Second-order bounds on the dipole moment μ_z of triplet AlB

AlB has a bond of 2.23 Å, with z pointing from Al to B. Ĥ is the Coulomb Hamiltonian of 6 electrons (12 more are frozen) in 8 orbitals: 5σ² 6σ² 7σ¹ 2π¹ of Hartree–Fock (ROHF) in cc-pVTZ, and the 4 virtual combinations closest to the STO-3G space. Its rounded integrals define a finite-basis problem, not the continuum one. Energies are in Eh, with totals counted from E(ROHF) = −266.455 Eh. The spin-averaged Fock levels are 5σ −0.553 (65% on B), 6σ −0.334 (81% on Al), 7σ −0.117 (85% on B), 2π −0.095/0.160, 3π 0.274/0.286 and 8σ 0.483 (67% on Al). Percentages are uncertified weights of orbitals on atoms and, below, of vectors in excitations i → a of the ROHF determinant (only the largest are listed).

ψ is the lowest of 384 ³B₂ states (in C₂v), and A is the dipole moment μ_z, Σqz over all charges q, about the centre of nuclear charge (in D). Operators are projected on these states. Enclose ⟨A⟩ in ψ with a width quadratic in the error of the trial states φ: configuration interaction truncated by excitation rank. A sharp floor under the second level may be used. Bounds are rounded outwards. Widths are taken from the printed bounds; other table entries, intermediate steps and diagnostics use unrounded values.

As exceptions, shares of the width and ratios quoted in the text come from the printed numbers. The bound s on the sine of φ's angle to ψ is rounded up.

The one-electron matrix of A has the rounded eigenvalues −10.78, −7.76, −7.18, −5.22, 0.1, 2.56, 3.01, 6.72, and the frozen electrons add 14.27. Filling the unrounded ones from either end with 4 up spins and 2 down spins gives A₋ = −35.2 ≤ A ≤ A₊ = 36.4. The second ³B₂ level (70% 6σ → 7σ), rounded down, is β = 0.101. A verified Cholesky factorization of Ĥ − β plus a rank-one term proves that only ψ lies below it (this step needs the whole matrix, and is not timed below). Let E and a be the means in φ, r = (Ĥ − E)φ, σ = ‖r‖ and f = (A − a)φ. By Temple and Eckart, the sine of φ's angle to ψ is at most s = σ/√(σ² + (β − E)²).

For x ⊥ φ, subtracting [Ĥ, |x⟩⟨φ| − |φ⟩⟨x|] from A leaves ⟨A⟩ unchanged since ψ is an eigenstate (the hypervirial theorem). In φ, the mean becomes a′ = a − 2⟨r, x⟩ and the spread ρ = ‖f − Kx‖, where K is Ĥ − E projected off φ. Splitting ψ along and across φ then puts ⟨A⟩ between a′ ∓ 2sρ + s²(A∓ − a′ ∓ 2σ‖x‖), and solving Kx ≈ f removes the term linear in s.

CISDTQ has E = −0.0425 and σ = 0.005830, so s = 0.005830/√(0.005830² + 0.1435²) ≈ 0.0406. It has a = −1.126, ‖f‖ = 6.800 and ⟨r, f⟩ = −0.000171. On f, K has mean 0.36074 and root mean square 0.39244, so the best multiple is x = (0.36074/0.39244²) f = 2.34 f, with ρ = 6.800×√(1 − (0.36074/0.39244)²) ≈ 2.68. With x minimizing ρ among m vectors f, Kf, …:
m | ms | ρ | ‖x‖ | a′ | 2sρ | lower | upper
0 | – | 6.80 | 0 | −1.126 | 0.552 | −1.8 | −0.5
1 | 3 | 2.68 | 15.9 | −1.125 | 0.217 | −1.40 | −0.84
2 | 9 | 1.65 | 20.8 | −1.124 | 0.134 | −1.32 | −0.92
4 | 15 | 0.795 | 25.2 | −1.125 | 0.0645 | −1.25 | −0.99
8 | 23 | 0.141 | 27.3 | −1.125 | 0.0115 | −1.20 | −1.05
16 | 32 | 0.00102 | 27.5 | −1.125 | 8.30×10⁻⁵ | −1.19 | −1.06

At m = 16 the bounds are −1.125 − 8.30×10⁻⁵ − 0.00165×(34.07 + 0.32) and −1.125 + 8.30×10⁻⁵ + 0.00165×(37.53 + 0.32). The two terms in ρ are then 0.13% of the width, against 85% at m = 0. The last x is 73% 6σ → 7σ, 6.5% 5σ → 7σ and 6.3% 6σ → 8σ, and its largest contributions to a′ − a are 0.00037 (5σ² 6σ² 7σ → 2π² 3π² 8σ), 0.00036 (5σ² 6σ² → 2π 3π³) and −0.00015 (5σ² 6σ 7σ → 2π 3π 8σ²).

Diagonalization gives −1.1254, from which these errors are counted. Each row uses the first m within 15% of its best width, and the last column divides its width by 0.477, the distance from ROHF's −0.648 to the uncertified true −1.125 (A₋ or A₊ marks a bound no better than that):
φ | dimension | σ | s | error of a | of the last a′ | width at m = 0 | m used | lower | upper | relative width
ROHF | 1 | 0.185 | 0.878 | 0.48 | −0.21 | 72 | 0 | A₋ | A₊ | 150
CIS | 11 | 0.179 | 0.866 | 0.34 | −0.082 | 72 | 0 | A₋ | A₊ | 150
CISD | 81 | 0.0490 | 0.328 | 0.062 | −0.0010 | 18 | 8 | −5.2 | 3.4 | 18
CISDT | 221 | 0.0357 | 0.243 | 0.016 | 0.00096 | 12 | 8 | −3.4 | 1.3 | 9.9
CISDTQ | 349 | 0.00583 | 0.0406 | −0.00048 | −1.1×10⁻⁵ | 1.3 | 16 | −1.19 | −1.06 | 0.27
CISDTQ5 | 383 | 0.00159 | 0.0112 | 1.8×10⁻⁵ | −3.3×10⁻⁶ | 0.33 | 16 | −1.1297 | −1.1207 | 0.019

For ROHF and CIS the commutator gains less than 15%. From CIS to CISDTQ5, s falls 77-fold, the plain width 220-fold and the corrected one 8000-fold. The ROHF value, −0.64817, is first excluded by CISDTQ, and CISDTQ5 proves that correlation in this space lowers ⟨A⟩ by 0.4725 to 0.4816 D. ⟨A⟩ is negative, as CISDTQ is the first to prove, so that the B end is the negative one. Of the uncertified shift, −0.477, changes of occupation (chiefly 5σ −0.039, 6σ −0.064, 2π +0.027, 3π +0.052 and 8σ +0.017) supply −0.209. The other −0.268 is off-diagonal, A_pq times the density matrix, with its largest terms from 6σ–7σ (2×4.06×(−0.0793) ≈ −0.64), 2π–3π (2×3.07×0.0493 ≈ 0.30) and 7σ–8σ (2×3.21×0.0293 ≈ 0.19).

Changing Al–B from 2.23 Å, with new orbitals, CISDTQ5 gives:
Al–B | ROHF | range | s | m | ρ | a′ | lower | upper
1.90 Å | 0.91 | [−31.1, 32.7] | 0.0097 | 16 | 0.0015 | 0.2504 | 0.2474 | 0.2535
2.60 Å | −2.59 | [−39.8, 41] | 0.014 | 16 | 0.00094 | −2.707 | −2.714 | −2.699
3.00 Å | −3.75 | [−44.6, 46.4] | 0.014 | 8 | 0.043 | −3.449 | −3.458 | −3.438
3.60 Å | −1.62 | [−54, 56] | 0.0053 | 16 | 0.0012 | −1.5424 | −1.5439 | −1.5407

So ⟨A⟩ is lower at 3.00 Å than at any other value shown, and it has opposite signs at 1.90 Å and 2.23 Å.